Ground-state phase diagram of the hard-core lattice gas on the body-centred tetragonal lattice

The infinite body-centred tetragonal lattice consists of the integer points (x, y, z) with all three coordinates even or all odd, with metric R² = x² + y² + 3z². Each site has an occupation n = 0 or 1, and H = Σ V nᵢnⱼ − Σ μ nᵢ, counting each pair once, with couplings labelled by symmetry class. No two particles may form a pair of class 1, 2 or 3.

class | R² | example | pairs per site
1 | 4 | (0,0,0) to (2,0,0) | 2
2 | 5 | (0,0,0) to (1,1,1) | 4
3 | 8 | (0,0,0) to (2,2,0) | 2
4 | 12 | (0,0,0) to (0,0,2) | 1
6 | 16 | (0,0,0) to (2,0,2), Δz = ±2 | 4

Bound the ground-state energy per site, E₀, for all real V₄, V₆ and μ.

With spatial averages θ = ⟨n⟩ and P = ⟨nᵢnⱼ⟩, the energy per site is E = −μθ + V₄P₄ + 4V₆P₆. An inequality that holds in every state of a small cluster can be averaged over all the cluster's symmetry images. That makes it a linear constraint on these moments in any configuration, periodic or not. Below, a, b, c, … are the values on a cluster's sites, in order, and brackets give the classes of their pairs.

On the tetrahedron a (0,0,0), b (2,0,0), c (0,2,0), d (0,0,2) [ab, ac, bc excluded; ad in class 4; bd, cd in 6], the integer N = a+b+c−d has ⟨N⟩ = 2θ and ⟨N²⟩ = 4θ − 2P₄ − 4P₆, so N(N−1) ≥ 0 gives L₁ = θ − P₄ − 2P₆ ≥ 0.
On the octahedron a (1,1,−1), b (0,0,0), c (2,0,0), d (0,2,0), e (2,2,0), f (1,1,1) [ab, ac, ad, ae, bc, bd, be, bf, cd, ce, cf, de, df, ef excluded; af in 4], N = a+b+c+d+e+f has ⟨N⟩ = 6θ and ⟨N²⟩ = 6θ + 2P₄, so (N−1)(N−2) ≥ 0 gives L₂ = 1 − 6θ + P₄ ≥ 0.
On a (1,1,−1), b (0,0,0), c (2,0,0), d (0,2,0), e (2,2,0), f (1,−1,1), g (−1,1,1), k (1,1,1), l (3,1,1), m (1,3,1), o (0,0,2), p (2,0,2), r (0,2,2), s (2,2,2), add these lines, whose means follow the arrows:
  −(f + g + l + m) − 2(a + b + c + d + e + k) → −16θ
  2ak + bo + cp + dr + es → 6P₄
  2(af + ag + al + am) + bp + br + co + cs + do + ds + ep + er → 16P₆
  bl + bm + cg + cm + df + dl + ef + eg − (fr + fs + gp + gs + lo + lr + mo + mp) → 0, in a further class 5, with R² = 13
Over 84 allowed states the least sum is −2, so L₃ = 1 − 8θ + 3P₄ + 8P₆ ≥ 0.

These, with the obvious P₄ ≥ 0 and P₆ ≥ 0, enclose a polytope with 5 vertices. As E is linear, its least value at a vertex bounds E₀ from below.

vertex | k with Lₖ = 0 | θ | P₄ | P₆ | E
I | 1 | 0 | 0 | 0 | 0
II | 1, 2, 3 | 1/5 | 1/5 | 0 | (V₄ − μ)/5
III | 1, 2 | 1/6 | 0 | 1/12 | (2V₆ − μ)/6
IV | 2, 3 | 1/6 | 0 | 1/24 | (V₆ − μ)/6
V | 3 | 1/8 | 0 | 0 | −μ/8

Periodic structures realize these:
I: the empty lattice.
II: particles only where 2x + y ≡ 0 mod 5 (5-site cell, space group I4/m).
III: particles only where 3x + 2y + 3z ≡ 0 mod 12 (6-site cell, space group C2/m).
IV: particles only where x − 4y + z ≡ 0 mod 12 (6-site cell, space group P-1).
V: particles only at (0,0,0), with periods (4,0,0), (0,4,0), (2,2,2) (8-site cell, space group I4/mmm).

As all 5 are realized, the bound is always exact. A realized vertex is a ground state wherever no adjacent vertex (in brackets) is lower:
I: V₄ ≥ μ (II), 2V₆ ≥ μ (III), μ ≤ 0 (V).
II: μ ≥ V₄ (I), 10V₆ + μ ≥ 6V₄ (III), 5V₆ + μ ≥ 6V₄ (IV), 3μ ≥ 8V₄ (V).
III: μ ≥ 2V₆ (I), 6V₄ ≥ 10V₆ + μ (II), V₆ ≤ 0 (IV).
IV: 6V₄ ≥ 5V₆ + μ (II), V₆ ≥ 0 (III), μ ≥ 4V₆ (V).
V: μ ≥ 0 (I), 8V₄ ≥ 3μ (II), 4V₆ ≥ μ (IV).

The last table starts from the box in which each moment has its own range, and admits the Lₖ by cluster size. It counts the region's vertices and those that a structure realizes. The searches whose results were kept took 0.05 s, with candidate clusters and inequalities already listed.

inequalities | vertices | realized | relative volume
none | 8 | 1 | 2470
up to 4 sites | 4 | 1 | 206
up to 6 sites | 4 | 3 | 1.14
up to 14 sites | 5 | 5 | 1.00